Stark shift of 3-fluoroaniline at 20 kV/cm

Treat 3-fluoroaniline (SMILES Nc1cccc(F)c1) as a rigid rotor with principal axes a, b and c, ignoring nuclear spin and any torsion or inversion (whose tunnelling can average away a component of a real dipole). Its calculated dipole (B3LYP/def2-SVPD) is 2.73 D along the a axis and 0.81 D along the c axis. With no angular momentum about the field, a state is a function of the field's direction n = (x, y, z) in the frame (a, b, c). In GHz, with its rounded rotational constants, a coupling of 0.5034 per D·kV/cm and L = −i n×∇ on the unit sphere,

H = 3.71 L_x² + 1.78 L_y² + 1.2 L_z² − 27.5x − 8.2z.

Bound its lowest eigenvalue E, and how well 20 kV/cm orients the dipole. All claims are about this model, not about experiment.

Bounds, including derived ones and any figure marked "at least", are rounded outwards (lower ones down, upper ones up), and the field term's minimum is rounded down. Gaps and percentages come from the printed bounds.

The field term alone gives E ≥ −28.6966. To use the kinetic energy, take Barta's bound E ≥ min Hψ/ψ with ψ = exp(k·n). The linear part of this local energy is (2.98k_x − 27.5)x + (5.49k_z − 8.2)z, when k_y = 0, and the rest is −3.71(n×k)_x² − 1.78(n×k)_y² − 1.2(n×k)_z². Cancelling the linear part, with k ≈ (9.23, 0, 1.49), proves E ≥ −156, worse than before. The better choice k = (2.53, 0, 0.613) has

Hψ/ψ ≈ −19.9606x − 4.8346z − 0.6689x² + 5.5212xz − 9.0752y² − 11.3936z².

Add 12.065(x² + y² + z² − 1), which is zero, and complete the squares:

11.4(x + 0.2422z − 0.8758)² + 2.99y² + 0.002678(z + 0.1121)² − 20.8054.

Done in exact fractions, this gives E ≥ −20.806.

From above, k = (2.95, 0, 0.7) has |⟨n⟩| = coth 2|k| − 1/(2|k|) = 0.8350985, with |k| = 3.031914, and energy (0.8350985/3.031914)(1.49·2.95² + 2.745·0.7² − 27.5·2.95 − 8.2·0.7). Hence E ≤ −19.983.

For a convergent ladder, keep the spherical harmonics up to J, and within the rest replace the field term by its minimum, about −28.6966. That lowers H and leaves only shell J + 1 coupled; higher shells lie above 1.2(J + 2)(J + 3) − 28.6966. At J = 0 the coupled levels solve E = −27.5²/[3(−25.72 − E)] − 8.2²/[3(−23.21 − E)], the rest of shell 1 lies at −23.79, and the bound is the least of all these.

J | lower | Ritz (upper) | gap/|E| | time
0 | −34 | 0 | 170% | 5 ms
1 | −30 | −15 | 75% | 4 ms
2 | −23.0 | −19.0 | 20% | 5 ms
3 | −20.22 | −19.87 | 1.7% | 6 ms
4 | −20.019 | −20.001 | 0.090% | 7 ms
5 | −20.01107 | −20.01045 | 0.0031% | 8 ms
6 | −20.010859 | −20.010844 | 7.5×10⁻⁵% | 9 ms
7 | −20.010855 | −20.010854 | 5.0×10⁻⁶% | 10 ms

So the exponentials miss E by 4.0% from below and 0.14% from above, and the ladder passes them at J = 3 and J = 4. Second-order perturbation theory, −(27.5²/2.98 + 8.2²/5.49)/3 = −88.7, is too low by at least 68. Harmonic libration about the field, with quanta 8.980 and 10.11, gives half their sum less 28.6966, or −19.15, too high by at least 0.86. Taken alone, the dipole along a gives [−19.225, −19.224] and the dipole along c gives [−2.9930, −2.9929]; their sum is too low by at least 2.2.

E is concave in the field, and its slope against the relative field is −√(27.5² + 8.2²)⟨cos⟩, for the angle between dipole and field. At 19.8 and 20.2 kV/cm it is at least −19.77174 and −20.25022, against at most −20.01085 midway. So (−19.77174 + 20.01085)/0.01 ≤ √(27.5² + 8.2²)⟨cos⟩ ≤ (−20.01085 + 20.25022)/0.01, and for 3-fluoroaniline ⟨cos⟩ lies in [0.83323, 0.83415]. The last Ritz state has ⟨n⟩ = (0.813, 0, 0.19), uncertified, for a dipole along (0.958, 0, 0.286). The next eigenvalue of this H, 2.98 above E without a field, lies in [−9.205787, −9.205780] by the last row's matrices, which is 10.8050 to 10.8051 above it.

Gaps and ratios use the printed bounds unless stated. Intermediate decimals and uncertified values are each rounded from full precision. The comparisons with E use the table's best bounds, which are tighter than the worked exponentials'.